Density-matrix bounds for FPS as F–P–S bends, (8e, 7o)

The model geometry is Cs, with these bond lengths in Å: P–F 1.62; P–S 1.90. Angle: S–P–F 109°. From there the angle F–P–S is set to θ = 90°, 105°, 120°, 135°, 150°, 165° and 180°. At each point H is the Coulomb Hamiltonian of 8 electrons in the 7 natural orbitals of a ¹A′ CASSCF/cc-pVDZ solution, with 16 inner orbitals (13 a′, 3 a″) kept full. This finite model is defined by its integrals in double precision, and its lower bounds say nothing about the continuum.

Orbitals at 105° (Cs labels; main atomic weights):
1 (a′): σ(P–F, P–S); P 3s 62%, S 3p 16%
2 (a′): σ(P–F); F 2p 65%, P 3p 21%
3 (a′): σ(P–S); S 3p 55%, P 3p 40%
4 (a″): π(P–S); S 3p 62%, P 3p 35%
5 (a″): π*(P–S); P 3p 59%, S 3p 37%
6 (a′): σ*(P–S); P 3p 38%, S 3p 32%
7 (a′): σ*(P–F); P 3p 51%, F 2p 13%, non-valence 24%

E(θ) is H's lowest singlet eigenvalue, in millihartree (mEh) from −837.729 hartree. The correlation energy will mean its depth below the restricted Hartree–Fock solution of H that is reached from Φ, the closed-shell determinant of these orbitals with most weight in that state. How do the lower bounds hold up along this path, and do MP2 or coupled cluster fall below them?

Energy bounds are rounded outwards (lower ones down, upper ones up), and MP2, CCSD and CCSD(T) energies towards E. The bounds' gaps, and the percentages that follow, come from the printed numbers.

⟨H⟩ is linear in the one- and two-electron density matrices (the moments), so its minimum under conditions that every state obeys is a lower bound, here certified in interval arithmetic. The minimizing moments are called the optimum. With annihilators a, occupations n = a†a and their total N, ⟨B†B⟩ ≥ 0 for any linear combination B of monomials aa (D), a†a† (Q) or a†a (G). For aaa (T1) or a†aa (T2), the three-electron terms cancel in ⟨B†B + BB†⟩ ≥ 0. The moments are spin-invariant, and obey the sum rules ⟨X(N − 8)⟩ = ⟨XS_z⟩ = 0 for X = 1 or a†a.

Full CI gives the trial state Ψ (¹A′), which is numerically exact, so the gaps below are the lower bounds' own slack.
θ | natural occupations | weight of Φ | correlation energy | E ≤
90° | 1.99 1.98 1.97 1.92 0.09 0.03 0.02 | 0.93 | 71.7 | −52.675
105° | 1.99 1.98 1.98 1.92 0.08 0.03 0.02 | 0.94 | 69.5 | −70.183
120° | 1.99 1.98 1.97 1.93 0.08 0.03 0.02 | 0.94 | 69.8 | −64.209
135° | 1.99 1.98 1.97 1.93 0.08 0.04 0.02 | 0.93 | 72.4 | −42.581
150° | 1.98 1.97 1.95 1.93 0.09 0.05 0.02 | 0.92 | 77.1 | −9.956
165° | 1.99 1.94 1.93 1.93 0.12 0.08 0.02 | 0.90 | 84.6 | 25.506
180° | 1.99 1.93 1.93 1.86 0.14 0.14 0.01 | 0.86 | 91.8 | 41.676

Lower bounds, with each gap as a share of the correlation energy:
θ | DQ | DQG | DQG+T1 | DQG+T1+T2
90° | −187.4 (188%) | −57.74 (7.1%) | −54.72 (2.9%) | −52.800 (0.17%)
105° | −209.0 (200%) | −75.34 (7.4%) | −72.24 (3.0%) | −70.308 (0.18%)
120° | −221.1 (225%) | −70.03 (8.3%) | −66.66 (3.5%) | −64.375 (0.24%)
135° | −211.9 (234%) | −48.92 (8.8%) | −45.46 (4.0%) | −42.835 (0.35%)
150° | −194.5 (239%) | −17.51 (9.8%) | −13.50 (4.6%) | −10.375 (0.54%)
165° | −177 (239%) | 15.87 (11%) | 20.85 (5.5%) | 24.877 (0.74%)
180° | −176 (237%) | 30.42 (12%) | 36.18 (6.0%) | 41.076 (0.65%)
mean seconds | 0.04 | 0.08 | 0.2 | 1.3

Next is the DQG optimum, uncertified. An eigenvalue is the least value of a condition's mean square over B with coefficients of norm 1 (– if above −10⁻⁵).
θ | DQG gap | largest difference from Ψ's occupations | T1 eigenvalue | T2 eigenvalue | gap closed by T1
90° | 5.065 | 0.015 | −0.0054 | −0.0083 | 60%
105° | 5.157 | 0.013 | −0.0050 | −0.0073 | 60%
120° | 5.821 | 0.013 | −0.0054 | −0.0078 | 58%
135° | 6.339 | 0.014 | −0.0055 | −0.0082 | 55%
150° | 7.554 | 0.018 | −0.0065 | −0.010 | 53%
165° | 9.636 | 0.027 | −0.0098 | −0.017 | 52%
180° | 11.256 | 0.038 | −0.012 | −0.016 | 51%

At 105°, Ψ has the leading weights |2222000⟩ 0.936, |2220200⟩ 0.030, |2211110⟩ 0.012 (digits are occupations of that point's natural orbitals, in order). The DQG optimum violates T1, for example on orbitals 1 [σ(P–F, P–S)], 2 [σ(P–F)], 3 [σ(P–S)] and 7 [σ*(P–F)]. Take B₁ = a₇↑a₃↑a₂↓ and B₂ = a₇↑a₂↓a₁↑ (braces are anticommutators).
rounded mean of | Ψ | DQG
{B₁†, B₁} = n₂↓n₃↑n₇↑ + (1−n₂↓)(1−n₃↑)(1−n₇↑) = 1 − n₂↓ − n₃↑ − n₇↑ + n₂↓n₃↑ + n₂↓n₇↑ + n₃↑n₇↑ | 0.0011 | 0.0001
{B₂†, B₂} = n₁↑n₂↓n₇↑ + (1−n₁↑)(1−n₂↓)(1−n₇↑) | 0.0017 | −0.0001
{B₁†, B₂} = −[n₂↓n₇↑ − (1−n₂↓)(1−n₇↑)]a†₃↑a₁↑ = (1 − n₂↓ − n₇↑)a†₃↑a₁↑ | −0.0003 | −0.0012
The last column's −0.0001 for B₂ is already impossible, and the cross term makes it worse. For B = B₁ + B₂, ⟨B†B + BB†⟩ = 0.0001 − 0.0001 − 2×0.0012 = −0.0024, against 0.0022 in Ψ. Alone, this 2×2 block gives E ≥ −75.25, closing 1.7% of the gap.

That optimum also violates T2, for example on orbitals 1 [σ(P–F, P–S)], 2 [σ(P–F)] and 5 [π*(P–S)]. Take B₁ = a†₅↓a₂↑a₁↑ and B₂ = a†₂↓a₅↑a₂↑.
rounded mean of | Ψ | DQG
{B₁†, B₁} = n₁↑n₂↑(1−n₅↓) + (1−n₁↑)(1−n₂↑)n₅↓ = n₅↓ + n₁↑n₂↑ − n₁↑n₅↓ − n₂↑n₅↓ | 0.9475 | 0.9477
{B₂†, B₂} = n₂↑(1−n₂↓)n₅↑ + (1−n₂↑)n₂↓(1−n₅↑) | 0.0012 | −0.0003
{B₁†, B₂} = [n₂↑ + (1−n₂↑)]a†₁↑a†₂↓a₅↓a₅↑ = a†₁↑a†₂↓a₅↓a₅↑ | 0.0241 | 0.0279
The last column's −0.0003 for B₂ is already impossible, and the cross term makes it worse. For B = B₁ − 20B₂, ⟨B†B + BB†⟩ = 0.9477 − 400×0.0003 − 40×0.0279 = −0.2883, against 0.4635 in Ψ. Alone, this 2×2 block gives E ≥ −75.31, closing 0.6% of the gap.

At 180°, where the DQG gap is largest in mEh, Ψ has the leading weights |2222000⟩ 0.863, |2220200⟩ 0.030, |2220020⟩ 0.030. The DQG optimum violates T2, for example on orbitals 2, 3 [π(P–S)] and 6 [π*(P–S)]. Take B₁ = a†₂↑a₆↑a₃↑ and B₂ = a†₂↓a₆↓a₃↑.
rounded mean of | Ψ | DQG
{B₁†, B₁} = (1−n₂↑)n₃↑n₆↑ + n₂↑(1−n₃↑)(1−n₆↑) = n₂↑ − n₂↑n₃↑ − n₂↑n₆↑ + n₃↑n₆↑ | 0.004 | 0.005
{B₂†, B₂} = (1−n₂↓)n₃↑n₆↓ + n₂↓(1−n₃↑)(1−n₆↓) | 0.012 | 0.002
{B₁†, B₂} = −[n₃↑ + (1−n₃↑)]a†₂↓a†₆↑a₆↓a₂↑ = −a†₂↓a†₆↑a₆↓a₂↑ | −0.004 | −0.007
In the last column the cross term's size exceeds the Cauchy–Schwarz limit √(0.005×0.002) = 0.003. For B = B₁ + B₂, ⟨B†B + BB†⟩ = 0.005 + 0.002 − 2×0.007 = −0.007, against 0.008 in Ψ. Alone, this 2×2 block gives E ≥ 30.50, closing 0.7% of the gap.

That optimum also violates T1, for example on orbitals 2 [π(P–S)], 4 [σ*(P–F, P–S)] and 5 [π*(P–S)]. Take B₁ = a₄↓a₄↑a₂↑ and B₂ = a₅↓a₅↑a₂↑.
rounded mean of | Ψ | DQG
{B₁†, B₁} = n₂↑n₄↑n₄↓ + (1−n₂↑)(1−n₄↑)(1−n₄↓) = 1 − n₂↑ − n₄↑ − n₄↓ + n₂↑n₄↑ + n₂↑n₄↓ + n₄↑n₄↓ | 0.899 | 0.870
{B₂†, B₂} = n₂↑n₅↑n₅↓ + (1−n₂↑)(1−n₅↑)(1−n₅↓) | 0.034 | 0.036
{B₁†, B₂} = [n₂↑ + (1−n₂↑)]a†₄↑a†₄↓a₅↓a₅↑ = a†₄↑a†₄↓a₅↓a₅↑ | −0.168 | −0.189
In the last column the cross term's size exceeds the Cauchy–Schwarz limit √(0.870×0.036) = 0.177. For B = B₁ + 4B₂, ⟨B†B + BB†⟩ = 0.870 + 16×0.036 − 8×0.189 = −0.066, against 0.099 in Ψ. Alone, this 2×2 block gains next to nothing.

MP2, CCSD (iterated from the CISD amplitudes) and CCSD(T) are floating-point values for the same H, on the restricted Hartree–Fock solution that Φ relaxes to.
θ | HOMO–LUMO gap (hartree) | MP2 | CCSD | CCSD(T)
90° | 0.46 | −33.9 | −51.53 | −52.29
105° | 0.47 | −52.2 | −69.34 | −69.86
120° | 0.48 | −46.6 | −63.37 | −63.90
135° | 0.47 | −24.2 | −41.48 | −42.20
150° | 0.44 | 9.8 | −8.27 | −9.44
165° | 0.41 | 48.6 | 28.7 | 26.42
180° | 0.40 | 68.4 | 47.1 | 43.23
All the values shown lie above the upper bounds, and so above E.

One point's lower bound and another's upper bound enclose E(180°) − E(105°), which the trial energies put at 111.859.
conditions | at least | at most | width over that
DQG | 30.42 − (−70.183) = 100.603 | 41.676 − (−75.34) = 117.016 | 15%
DQG+T1 | 36.18 − (−70.183) = 106.363 | 41.676 − (−72.24) = 113.916 | 6.8%
DQG+T1+T2 | 41.076 − (−70.183) = 111.259 | 41.676 − (−70.308) = 111.984 | 0.65%
DQG proves that 105° is the lowest of these points in this orbital space, whereas DQ cannot rule out 90°, 120°, 135°, 150°, 165° or 180°.